Beyond T2 with three-electron density matrices: arsine (AsH₃) with As–H at 1.8 Å, (8e, 7o)

The model geometry is C3v, with these bond lengths in Å: each As–H 1.52. Angle: H1–As–H2 92°. From there As–H1, As–H2 and As–H3 are set to 1.8 Å, the pieces moving rigidly. H is the Coulomb Hamiltonian of 8 electrons in the 7 natural orbitals of a ¹A′ CASSCF/cc-pVDZ solution, with 14 inner orbitals (10 a′, 4 a″) kept full. This finite model is defined by its integrals in double precision, and its lower bounds say nothing about the continuum.

Orbitals (Cs labels; main atomic weights):
1 (a′): on As; As 4s 87%, H 1s 8%
2 (a′): σ(As–H); As 4p 61%, H 1s 39%
3 (a′): σ(As–H1); As 4p 46%, H1 1s 35%
4 (a″): σ(As–H2, As–H3); H2/H3 1s 53%, As 4p 46%
5 (a′): σ*(As–H1); As 4p 52%, H1 1s 31%
6 (a″): σ*(As–H2, As–H3); As 4p 52%, H2/H3 1s 47%
7 (a′): σ*(As–H); H 1s 52%, As 4p 34%

The determinant Φ with occupations |2222000⟩ lies at −2235.8356 hartree. E is H's lowest singlet eigenvalue, in millihartree (mEh) from there, and −E will be called the correlation energy. How much of the gap that the two-electron conditions leave do the four three-electron conditions close, and which of them matter?

Energy bounds are rounded outwards (lower ones down, upper ones up). The gaps and percentages that follow come from the printed numbers, except the last sentence's shares, which are rounded to add up to 100%.

⟨H⟩ is linear in the one- and two-electron density matrices (the moments), so its minimum under conditions that every state obeys is a lower bound, here certified in interval arithmetic. The minimizing moments are called the optimum. With annihilators a, occupations n = a†a and their total N, ⟨B†B⟩ ≥ 0 for any linear combination B of monomials aa (D), a†a† (Q) or a†a (G). For aaa (T1) or a†aa (T2), the three-electron terms cancel in ⟨B†B + BB†⟩ ≥ 0. The moments are spin-invariant, and obey the sum rules ⟨X(N − 8)⟩ = ⟨XS_z⟩ = 0 for X = 1 or a†a.

Full CI (260 ¹A′ functions) gives a state Ψ with the leading weights |2222000⟩ 0.912, |2112101⟩ 0.012, |2121011⟩ 0.012, |2202200⟩ 0.011, |2220020⟩ 0.011, |2211110⟩ 0.0060. Ψ proves E ≤ −75.7710 and is numerically exact, so a lower bound's gap to that is its own slack. With two-electron moments alone:
conditions | E ≥ | gap | gap over −E | seconds
DQG | −81.92 | 6.149 | 8.1% | 0.1
DQG+T1 | −77.83 | 2.059 | 2.7% | 0.3
DQG+T1+T2 | −75.8388 | 0.0678 | 0.089% | 1.8

T1 and T2 each ask only that a sum of two squares be positive. With three-electron moments as further unknowns, each square can be held positive alone: ⟨B†B⟩ ≥ 0 for B of type aaa (D3) and a†a†a† (Q3), which add up to T1, and a†aa (E3) and a†a†a (F3), which add up to T2. The sum rules, now also with X = a†a†aa, tie the 56 electron triples to the 28 pairs. The unknowns grow from 365 to 3,903, and the new conditions are matrices of these sizes, by spatial symmetry.
operators | a′ | a″
D3, Q3, spin 1/2 | 60 | 52
D3, Q3, spin 3/2 | 15 | 20
E3, F3, spin 1/2 | 185 | 158
E3, F3, spin 3/2 | 75 | 72

Each line below adds some of them to DQG+T1+T2. An eigenvalue is the least value of a condition's mean square over B with coefficients of norm 1, and the last column has those below −10⁻⁵ of the conditions left out, at the optimum found. That optimum is uncertified. Its three-electron moments do not enter ⟨H⟩ and need not be unique, so one violated inequality can sometimes be mended at no cost, even where the whole condition cannot.
added | E ≥ | gap over −E | share of the DQG+T1+T2 gap closed | seconds | eigenvalues
D3 and Q3 | −75.8372 | 0.087% | 2.4% | 40 | E3 −0.00099, F3 −0.00085
E3 | −75.8151 | 0.058% | 35% | 42 | D3 −0.00001, Q3 −0.00060, F3 −0.00075
F3 | −75.7995 | 0.038% | 58% | 43 | D3 −0.00018, Q3 −0.00001, E3 −0.00021
E3 and F3 | −75.7785 | 0.0099% | 89% | 49 | –
all four | −75.7781 | 0.0094% | 90% | 51 | –

With D3 and Q3, the optimum violates E3, for example on orbitals 5 [σ*(As–H1)], 6 [σ*(As–H2, As–H3)] and 7 [σ*(As–H)]. Take B₁ = a†₆↓a₆↑a₅↑ and B₂ = a†₅↓a₇↑a₅↑.
rounded mean of | Ψ | optimum
B₁†B₁ = n₅↑n₆↑(1−n₆↓) = n₅↑n₆↑ − n₅↑n₆↑n₆↓ | 0.00028 | 0.00018
B₂†B₂ = n₅↑(1−n₅↓)n₇↑ | 0.00013 | 0.00002
B₁†B₂ = −n₅↑a†₅↓a†₆↑a₇↑a₆↓ | −0.00016 | −0.00017
In the last column the cross term's size exceeds the Cauchy–Schwarz limit √(0.00018×0.00002) = 0.00006. For B = B₁ + B₂, ⟨B†B⟩ = 0.00018 + 0.00002 − 2×0.00017 = −0.00014, against 0.00009 in Ψ. T2 lets this pass, because the optimum's ⟨BB†⟩ is about 0.0018, which makes up for it. Imposing this 2×2 block alone gains next to nothing.

With E3, the optimum violates F3, for example on orbitals 1 [on As] and 2 [σ(As–H)]. Take B₁ = a†₁↑a†₂↑a₂↓ and B₂ = a†₁↑a†₂↑a₁↓.
rounded mean of | Ψ | optimum
B₁†B₁ = (1−n₁↑)(1−n₂↑)n₂↓ = n₂↓ − n₁↑n₂↓ − n₂↑n₂↓ + n₁↑n₂↑n₂↓ | 0.00002 | 0.00006
B₂†B₂ = (1−n₁↑)n₁↓(1−n₂↑) | 0.00001 | 0.00000
B₁†B₂ = (1−n₁↑)(1−n₂↑)a†₂↓a₁↓ | 0.00001 | −0.00010
In the last column B₂ has a mean square of about zero, which by Cauchy–Schwarz leaves no room for such a cross term. For B = B₁ + B₂, ⟨B†B⟩ = 0.00006 + 0.00000 − 2×0.00010 = −0.00014, against 0.00005 in Ψ. T2 lets this pass, because the optimum's ⟨BB†⟩ is about 0.018, which makes up for it. Imposing this 2×2 block alone gains next to nothing.

The optima can be compared with Ψ. In this selection, n with no arrow counts both spins, and S is an orbital's spin.
rounded mean of | Ψ | all four | DQG+T1+T2 | DQG
n₁ | 1.994 | 1.994 | 1.994 | 1.986
n₂ | 1.948 | 1.948 | 1.948 | 1.945
n₃, n₄ | 1.939 | 1.939 | 1.938 | 1.935
n₅, n₆ | 0.063 | 0.063 | 0.063 | 0.073
n₇ | 0.055 | 0.055 | 0.055 | 0.052
a†₅↑a†₅↓a₃↓a₃↑ | −0.104 | −0.104 | −0.105 | −0.119
a†₇↑a†₇↓a₂↓a₂↑ | −0.063 | −0.063 | −0.064 | −0.076
a†₇↑a†₇↓a₃↓a₃↑ | −0.051 | −0.051 | −0.051 | −0.060
S₅·S₇ | −0.012 | −0.012 | −0.013 | −0.010
S₂·S₃ | −0.012 | −0.012 | −0.012 | −0.010

So −75.7781 ≤ E ≤ −75.7710. The three-electron conditions divide the gap by about 0.0678/0.0071 = 9.5, for 28 times the run time. What is left is the sum of the certificate's squares in Ψ. In the one found, before rounding, F3 holds 51%, E3 holds 43%, Q3 holds 5% and the others 1%.